Free energy of the spin-½ transverse-field Ising ferromagnet on the dual bow-tie lattice at T = 3

The infinite dual bow-tie lattice has sites A, B and C in each cell (x,y). The bonds are A–B, A–B(1,0), A–C(0,−1), B–C, B–C(−1,0) and their translates, where a bare letter means cell 0. Each site has Pauli matrices X, Y, Z, and H is the sum of −XᵢXⱼ over bonds and −(1/2) Zᵢ over sites. Bound f = −T ln tr e^(−H/T) per site.

Bounds are rounded outwards (lower ones down, upper ones up). Gaps and their scale Δ come from the printed numbers, and Δ is rounded up.

Cover the lattice with copies of a tile of N sites. The product of their Gibbs states gives Nf ≤ −T ln tr e^(−H_tile/T) + ⟨cut bonds⟩ (Gibbs–Bogoliubov). For a lower bound, put bonds related by H's symmetries in one class, and divide each coupling in the tile by the share of its class that the tiles keep. H is then the mean of that tiling's symmetric images, and as f is concave in H, Nf is at least the scaled tile's free energy.

The tile 1 = B, 2 = C, 3 = A(0,1) has these levels.
even number of ↓: on ↑↑↑, ↑↓↓, ↓↑↓, ↓↓↑, [−3/2, −1, 0, −1; −1, 1/2, −1, 0; 0, −1, 1/2, −1; −1, 0, −1, 1/2] gives −2.403, −0.306, 1/2, 2.209
odd number of ↓: on ↑↑↓, ↑↓↑, ↓↑↑, ↓↓↓, [−1/2, −1, 0, −1; −1, −1/2, −1, 0; 0, −1, −1/2, −1; −1, 0, −1, 3/2] gives −2.209, −1/2, 0.306, 2.403
With them unrounded, the trace is e^(0.80) + e^(0.74) + e^(1/6) + e^(0.10) + e^(−0.10) + … ≈ 9.2823, and the cut bonds average zero, so f ≤ −2.2281. Scaling 1–2 by 4 makes the trace e^(1.73) + e^(1.72) + e^(0.99) + e^(0.97) + e^(−0.97) + … ≈ 17.682, so f ≥ −2.8726.

These are the bounds from the most compact tiles found, with times that leave out that search.
N | bonds kept | f ≥ | f ≤ | time
3 | 2 of 5 | −2.8726 | −2.2281 | 0.01 s
6 | 6 of 10 | −2.5843 | −2.2868 | 0.01 s
9 | 10 of 15 | −2.5329 | −2.3034 | 0.1 s

Now order the sites by y, then x, then letter. Give each a shield, a few earlier sites, and let h be its bonds to earlier sites plus its field. By strong subadditivity, f is at least the mean over sites of ⟨h⟩ − T[S(site and shield) − S(shield)]. Each term alone is at least −T ln λmax(R), where R is e^(−h/T) traced over the site.
A has the earlier neighbour C(0,−1), and R = 2.1405. Its shield then grows by C(−1,0), A(−1,0), C(1,−1).
B has the earlier neighbours A, C(−1,0), A(−1,0), and R has eigenvalues 2.141 (×6), 3.1189 (×2). Its shield then grows by C(1,−1).
C has the earlier neighbour B, and R = 2.1405. Its shield then grows by A, C(1,−1), C(−1,0).
So −ln(2.1405 × 3.1189 × 2.1405) gives f ≥ −2.66. The Markov entropy decomposition instead minimizes that mean over density matrices that agree wherever their images under H's symmetries overlap, with shields grown to k sites. Its gap to the best tiling's f ≤ −2.3034 is given relative to Δ = 0.329, the most that the best lower bound lets f lie below −T ln 2.
k | unknown averages | f ≥ | gap/Δ | time
1 | 60 | −2.5812 | 84% | 0.1 s
2 | 70 | −2.4873 | 56% | 0.1 s
3 | 146 | −2.4334 | 40% | 0.2 s
4 | 567 | −2.4084 | 32% | 1 s

These are some uncertified averages in the density matrices that attain those bounds, with a dash where none of them holds the sites.
average | k = 1 | k = 2 | k = 4
⟨XX⟩ on A, B | 0.573 | 0.484 | 0.372
⟨XX⟩ on A, C(0,−1) | 0.318 | 0.341 | 0.346
⟨Z⟩ on A | 0.128 | 0.136 | 0.146
⟨Z⟩ on B | 0.129 | 0.133 | 0.140
⟨XX⟩ on A, C(−1,0) | 0.983 | 0.338 | 0.189
⟨XX⟩ on C(0,−1), C(−1,0) | – | 0.977 | 0.180
⟨XX⟩ on A, A(−1,0) | 0.983 | 0.980 | 0.176
⟨XX⟩ on C(−1,0), A(−1,0) | 0.983 | 0.335 | 0.223

With translations as the only lattice symmetry, k = 3 gives −2.4375. For comparison, the high-temperature series −T ln 2 − (23/24)T⁻¹ − (29/576)T⁻³ is no bound. It is set beside the bounds on f here.
T | k = 3 ≥ | tiles ≤ | series
12 | −8.400 | −8.374 | −8.398
6 | −4.328 | −4.271 | −4.319
3 | −2.434 | −2.303 | −2.401
3/2 | −1.778 | −1.470 | −1.694
3/4 | −1.706 | −1.243 | −1.917